Building Bazley's bound for ¹Σ⁺, ³Σ⁺ and ³Π in BHeH⁶⁺ (line with spacings R and 2R, R = 1 bohr)

Two electrons move in the continuum around fixed nuclei: B, H and He lie on a line in that order, with spacings R and 2R, where R = 1. In atomic units Ĥ = h₁ + h₂ + 1/r₁₂, with h = −∇²/2 − 5/r_B − 1/r_H − 2/r_He. Energies omit the nuclear repulsion, 5/1 + 2/2 + 10/3 ≈ 9.333. The point group is C∞v, of whose rotations about the z axis only multiples of 45° are used to sort the states. In each of the sectors ¹Σ⁺ (totally symmetric), ³Σ⁺ and ³Π (transforming like x), the levels are E₀ ≤ E₁ ≤ …, with each multiplet counted once. Which configurations carry the lower bound on E₀?

Bounds are rounded outwards (lower ones down, upper ones up). Gaps and percentages come from the printed numbers.

The states of h below −1.95 are counted by the eigenvalues above 1 of its Birman–Schwinger kernel. Expanding that in 1518 Sturmians, with a bound on the rest, shows that eigenvalue number 19 is at most 0.961, so there are only 18: 8×σ + 4×π + δ. Gaussian orbitals |i⟩ approximate those, and 7×σ + 3×π + δ more, marked °, allow for correlation. Bounds on their residuals prove h ≥ Σ eᵢ|i⟩⟨i| − 1.95(1 − P), where P projects on all 33. These are the main ones used below, with their radius about the centre of charge, their mean inverse distance from each kind of centre (which shows where they sit) and their e:

orbital | √⟨r²⟩ | ⟨1/r_B⟩ | ⟨1/r_H⟩ | ⟨1/r_He⟩ | e
1σ | 0.933 | 5.00 | 1.01 | 0.33 | −14.179
2σ | 0.849 | 1.26 | 1.77 | 0.46 | −5.524
1π | 1.27 | 1.30 | 0.87 | 0.34 | −4.622
3σ | 1.73 | 1.25 | 0.64 | 0.38 | −4.305
4σ | 2.1 | 0.47 | 0.57 | 1.81 | −4.215
5σ | 1.7 | 0.78 | 0.91 | 0.81 | −2.962
2π | 1.8 | 0.63 | 0.70 | 0.49 | −2.892
6σ | 2.1 | 0.63 | 0.75 | 0.42 | −2.701
3π | 2.5 | 0.62 | 0.52 | 0.28 | −2.372
4π | 2.5 | 0.46 | 0.48 | 0.60 | −2.132
9σ° | 1.8 | 0.93 | 1.10 | 0.53 | −1.387
5π° | 2.2 | 0.95 | 0.63 | 0.30 | −1.191
10σ° | 1.9 | 0.95 | 1.42 | 0.78 | −1.073
7π° | 1.1 | 3.30 | 0.98 | 0.34 | 4.997
15σ° | 1.1 | 7.83 | 0.98 | 0.34 | 9.336

Without repulsion a configuration has its bare energy, the sum of its e. A state with an electron outside P is only known to lie above −14.179 − 1.95 = −16.129, a ceiling on every bound from these orbitals. Bazley's projection restores part of the repulsion: by Cauchy–Schwarz, 1/r₁₂ is at least the operator that is (Q r₁₂ Q)⁻¹ on a set Q of configurations and 0 elsewhere, so that replacement lowers every level. A bound is set either by an eigenvalue of the matrix inside Q or by something left outside. Q starts from the lowest configuration. Each later step adds the lowest one outside if that holds the bound down, and otherwise the one that gains most at that step. The first few give a certificate: with their bare energies D on a diagonal and a rounded matrix M ≥ Q r₁₂ Q, completing squares in D + M⁻¹ − x leaves as many negative ones as there are eigenvalues below x. That is done with the exact M⁻¹ and shown rounded, without terms under 0.0005, and rounding M and x can leave it a little below the table's row for the same configurations. The conclusions use each table's last row, and not these short certificates.

¹Σ⁺ has 15·16/2 (σ⊗σ) + 7·8/2 (π⊗π) + 2·3/2 (δ⊗δ) = 151 configurations. From above, 128 correlated Gaussians give −25.3805, which leaves 2.9775 to recover from bare (1σ)².

added to Q | its bare energy | bound set by | E₀ ≥ | recovered
(1σ)² | −14.179 − 14.179 = −28.358 | Q's matrix | −26.075 | 76.7%
1σ 15σ° | −14.179 + 9.336 = −4.843 | Q's matrix | −26.022 | 78.5%
1σ 3σ | −14.179 − 4.305 = −18.484 | Q's matrix | −25.975 | 80.0%
1σ 2σ | −14.179 − 5.524 = −19.703 | Q's matrix | −25.948 | 80.9%
1σ 10σ° | −14.179 − 1.073 = −15.252 | Q's matrix | −25.929 | 81.6%
1σ 4σ | −14.179 − 4.215 = −18.394 | Q's matrix | −25.909 | 82.3%
1σ 6σ | −14.179 − 2.701 = −16.880 | Q's matrix | −25.888 | 83.0%
all 151 |  | Q's matrix | −25.593 | 92.9%

For the first three, with x = −25.981:

rows of M | rows of M⁻¹, to four decimals | diagonal of D + M⁻¹ − x
0.439  −0.075  −0.096 | 2.3893  0.3787  0.2133 | 0.0123
−0.075  0.516  −0.076 | 0.3787  2.0161  0.1567 | 23.1541
−0.096  −0.076  1.210 | 0.2133  0.1567  0.8532 | 8.3502

The quadratic form is about 23.154(v₂ + 0.016v₁ + 0.007v₃)² + 8.349(v₃ + 0.025v₁)² + 0.0007v₁². Outside Q nothing is below 1σ 2σ at −19.703, so E₀ ≥ −25.981, against the table's −25.975.

³Σ⁺ has 15·14/2 (σ⊗σ) + 7·6/2 (π⊗π) + 2·1/2 (δ⊗δ) = 127 configurations. From above, 256 correlated Gaussians give −18.6890, which leaves 1.0140 to recover from bare 1σ 2σ.

added to Q | its bare energy | bound set by | E₀ ≥ | recovered
1σ 2σ | −14.179 − 5.524 = −19.703 | Q's matrix | −18.804 | 88.7%
1σ 5σ | −14.179 − 2.962 = −17.141 | Q's matrix | −18.792 | 89.8%
1σ 4σ | −14.179 − 4.215 = −18.394 | Q's matrix | −18.782 | 90.8%
1σ 9σ° | −14.179 − 1.387 = −15.566 | Q's matrix | −18.773 | 91.7%
1σ 6σ | −14.179 − 2.701 = −16.880 | Q's matrix | −18.764 | 92.6%
1σ 10σ° | −14.179 − 1.073 = −15.252 | Q's matrix | −18.758 | 93.2%
2σ 3σ | −5.524 − 4.305 = −9.829 | Q's matrix | −18.753 | 93.7%
all 127 |  | Q's matrix | −18.704 | 98.5%

For the first three, with x = −18.784:

rows of M | rows of M⁻¹, to four decimals | diagonal of D + M⁻¹ − x
1.114  −0.194  −0.210 | 0.9355  0.1179  0.0916 | 0.0165
−0.194  1.896  −0.459 | 0.1179  0.5646  0.1038 | 2.2076
−0.210  −0.459  2.735 | 0.0916  0.1038  0.3901 | 0.7801

The quadratic form is about 2.208(v₂ + 0.053v₁ + 0.047v₃)² + 0.775(v₃ + 0.111v₁)² + 0.0006v₁². Outside Q nothing is below 1σ 3σ at −18.484, so E₀ ≥ −18.784, against the table's −18.782.

³Π has 15·7 (σ⊗π) + 7·2 (π⊗δ) = 119 configurations. From above, 256 correlated Gaussians give −17.6969, which leaves 1.1041 to recover from bare 1σ 1π.

added to Q | its bare energy | bound set by | E₀ ≥ | recovered
1σ 1π | −14.179 − 4.622 = −18.801 | Q's matrix | −17.835 | 87.5%
1σ 3π | −14.179 − 2.372 = −16.551 | Q's matrix | −17.817 | 89.1%
1σ 5π° | −14.179 − 1.191 = −15.370 | Q's matrix | −17.795 | 91.1%
1σ 2π | −14.179 − 2.892 = −17.071 | Q's matrix | −17.783 | 92.2%
1σ 4π | −14.179 − 2.132 = −16.311 | Q's matrix | −17.773 | 93.1%
1σ 7π° | −14.179 + 4.997 = −9.182 | Q's matrix | −17.763 | 94.0%
1π 3σ | −4.622 − 4.305 = −8.927 | Q's matrix | −17.758 | 94.5%
all 119 |  | Q's matrix | −17.714 | 98.5%

For the first three, with x = −17.797:

rows of M | rows of M⁻¹, to four decimals | diagonal of D + M⁻¹ − x
1.036  −0.237  −0.171 | 1.0240  0.1513  0.1463 | 0.0200
−0.237  2.123  −0.536 | 0.1513  0.5328  0.1779 | 1.7788
−0.171  −0.536  1.751 | 0.1463  0.1779  0.6398 | 3.0668

The quadratic form is about 3.067(v₃ + 0.048v₁ + 0.058v₂)² + 1.769(v₂ + 0.081v₁)² + 0.0015v₁². Outside Q nothing is below 1σ 2π at −17.071, so E₀ ≥ −17.797, against the table's −17.795.

Taking out of the full Q every configuration with an orbital of one symmetry lowers the bounds by:

orbitals | ¹Σ⁺ | ³Σ⁺ | ³Π
σ | 2.765 (to bare (1σ)²) | 0.999 (to bare 1σ 2σ) | 1.087 (to bare 1σ 1π)
π | 0.086 | 0.009 | 1.087 (to bare 1σ 1π)
δ | 0.001 | under 0.001 | 0.011

The full bounds took 10 s. In the vector that attains each (uncertified), the slack comes from the projected repulsion and from replacing h by e. Those two parts reach from the unrounded bound up to that vector's own true energy, and so need not add up to the gap to the Gaussians' upper bound. That gap is also given relative to the ionization energy (the ion's ground energy, from a separate trial function, less this level's upper bound: −14.173 + 25.380 = 11.207 for ¹Σ⁺, −14.173 + 18.689 = 4.516 for ³Σ⁺, −14.173 + 17.696 = 3.523 for ³Π).

sector | leading weights | true − projected repulsion | ⟨h₁ + h₂⟩ − bare | gap
¹Σ⁺ | (1σ)² 0.992, 1σ 3σ 0.0020, 1σ 2σ 0.0019 | 2.8793 − 2.6689 = 0.2104 | 0.0174 | 0.2125 (1.9%)
³Σ⁺ | 1σ 2σ 0.960, 1σ 4σ 0.020, 1σ 3σ 0.010 | 0.9370 − 0.9311 = 0.0059 | 0.0103 | 0.0150 (0.33%)
³Π | 1σ 1π 0.971, 1σ 2π 0.012, 1σ 3π 0.0094 | 1.0288 − 1.0198 = 0.0090 | 0.0111 | 0.0171 (0.49%)